Casimir bounds for Fe₈ as a singly bridged double cubane

All 8 sites are Fe³⁺ (s = 5/2). H = Σ J Sᵢ·Sⱼ over 13 bonds (model values, cm⁻¹):
J = 60 on 1–2, 1–3, 1–4, 2–3, 2–4, 3–4, 4–5, 5–6, 5–7, 5–8, 6–7, 6–8, 7–8
Bound E₀, the lowest of its 1,679,616 energies, by splitting H into solvable pieces.

Bounds are rounded outwards (lower ones down, upper ones up). Gaps, the slack and its shares come from the printed numbers.

If H is a sum of pieces, E₀ is at least the sum of their lowest eigenvalues. S(A) sums the spins on the sites A, so S(A)² = Σ s(s+1) + 2Σ Sᵢ·Sⱼ. Two such spins of sizes a and b, coupled to c (written a ⊗ b → c), have S(A)·S(B) = [c(c+1) − a(a+1) − b(b+1)]/2. Images are under the 72 symmetries generated by (2 3), (7 8), (6 7), (1 2) and (1 6)(2 7)(3 8)(4 5).

Minimizing each bond, E₀ ≥ −13×60×(5/2)×(5/2 + 1) = −6825. That would need S₄·S(1,2,3,5) = −4×8.75 = −35, below its minimum −27.5.

A star is a site with some of its neighbours. A linear program shares the couplings among stars:
  30 S₄·S(1,2,3,5) ≥ −30×(5/2)×(10 + 1) = −825; likewise S₅·S(4,6,7,8)
  30 S₁·S(2,3,4) ≥ −30×(5/2)×(15/2 + 1) = −637.5; likewise S₂·S(1,3,4), S₃·S(1,2,4), S₆·S(5,7,8), S₇·S(5,6,8) and S₈·S(5,6,7)
Pairs in several pieces get their full J: 2×30 = 60 on 1–2, 1–4, 4–5 (and pairs equivalent by symmetry). So E₀ ≥ −2×825 − 6×637.5 = −5475. No weights do better: ⟨Sᵢ·Sⱼ⟩ = −85/12 on 1–2, 1–3, 1–4, 2–3, 2–4, 3–4, 5–6, 5–7, 5–8, 6–7, 6–8, 7–8; −6.25 on 4–5 obeys all such inequalities at this energy. But it makes S(1,2,3,4)² = 35 + 2×(−6×85/12) = −50, below its minimum 0.

Adding triangles and tetrahedra:
  30 S(1,2,3,4)² ≥ 0; likewise S(5,6,7,8)²
  60 S₄·S₅ ≥ −60×(5/2)×(5/2 + 1) = −525
Subtract the squares' s(s+1) terms, 240×8.75 = 2100. So E₀ ≥ −525 − 2100 = −2625. Bicliques such as S(1,2)·S(3,4) gain nothing.

S(A)², S(B)² and S(A)·S(B) commute, so mixed pieces are solvable too, bonded or not:
  30 S₄·S(1,2,3,5) + 7 S(1,2,3,5)² is least at 5/2 ⊗ 5 → 5/2: 30×(−15) + 7×30 = −240 [2 images]
  30 S₄·S(1,2,3) + 18 S(1,2,3)² is least at 5/2 ⊗ 5/2 → 0: 30×(−8.75) + 18×8.75 = −105 [2 images]
  −14 S₄·S(6,7,8) + 5 S(6,7,8)² is least at 5/2 ⊗ 7/2 → 6: −14×8.75 + 5×15.75 = −43.75 [2 images]
Pairs in several pieces get their full J: 36 + 14 + 10 = 60 on 1–2; 2×30 = 60 on 1–4, 4–5; 14 − 14 = 0 on 1–5 (and pairs equivalent by symmetry). Subtract the squares' s(s+1) terms, 194×8.75 = 1697.5. So E₀ ≥ −2×240 − 2×105 − 2×43.75 − 1697.5 = −2475.

Any state's mean energy bounds E₀ from above. A collinear state with 2, 3, 5, 6 down frustrates 1–4, 2–3, 5–6, 7–8 and gives −9×375 + 4×375 = −1875. In a coupled state Sᵢ acts as gᵢS(A) (projection theorem), with g = 1 at first. Joining A to B adds the energy K times the product S(A)·S(B), where K = Σ J gᵢgⱼ over the bonds between them:
  Align S(3,5) to 5: g = 1/2.
  Align S(4,7) to 5: g = 1/2.
  S₁ with S₂, 5/2 ⊗ 5/2 → 0: product (0 − 8.75 − 8.75)/2 = −8.75, K = 60, energy −525.
  S₆ with S₈, 5/2 ⊗ 5/2 → 0: product (0 − 8.75 − 8.75)/2 = −8.75, K = 60, energy −525.
  S(3,5) with S(4,7), 5 ⊗ 5 → 0: product (0 − 30 − 30)/2 = −30, K = 3×60×(1/2)×(1/2) = 45, energy −1350.
So E₀ ≤ −2×525 − 1350 = −2400, with S = 0.

method | certified E₀ | relative gap to −2415.7
13 bonds | ≥ −6825.0 | 183%
+ 46 stars | ≥ −5475.0 | 127%
+ 10 triangles and tetrahedra | ≥ −2625.0 | 8.7%
+ 6 bicliques | ≥ −2625.0 | 8.7%
6 pieces as above | ≥ −2475.0 | 2.5%
SDP, ⟨O†O⟩ ≥ 0 for O linear in the spins (5 moments, <0.1 s) | ≥ −2625.1 | 8.7%
SDP, O quadratic (37 moments, <0.1 s) | ≥ −2424.3 | 0.36%
collinear | ≤ −1875.0 | 22%
coupled | ≤ −2400.0 | 0.65%
matrix-product state (28 multiplets kept, S = 0, 1 s) | ≤ −2415.7 | 0

Uncertified ⟨Sᵢ·Sⱼ⟩, averaged over images, in the matrix-product state (coupled state in brackets): −2.92 (−2.92) on 1–2, −2.65 (−2.50) on 1–4, −6.87 (−7.50) on 4–5. The last split's slack, −2415.7 + 2475 = 59.3, divides among its pieces by how far their means in that state (from unrounded correlations) exceed their minima:
piece | mean | minimum | share with images
30 S₄·S(1,2,3) + 18 S(1,2,3)² | −81 | −105 | 81%
30 S₄·S(1,2,3,5) + 7 S(1,2,3,5)² | −237.0 | −240 | 10%
−14 S₄·S(6,7,8) + 5 S(6,7,8)² | −41.1 | −43.75 | 9%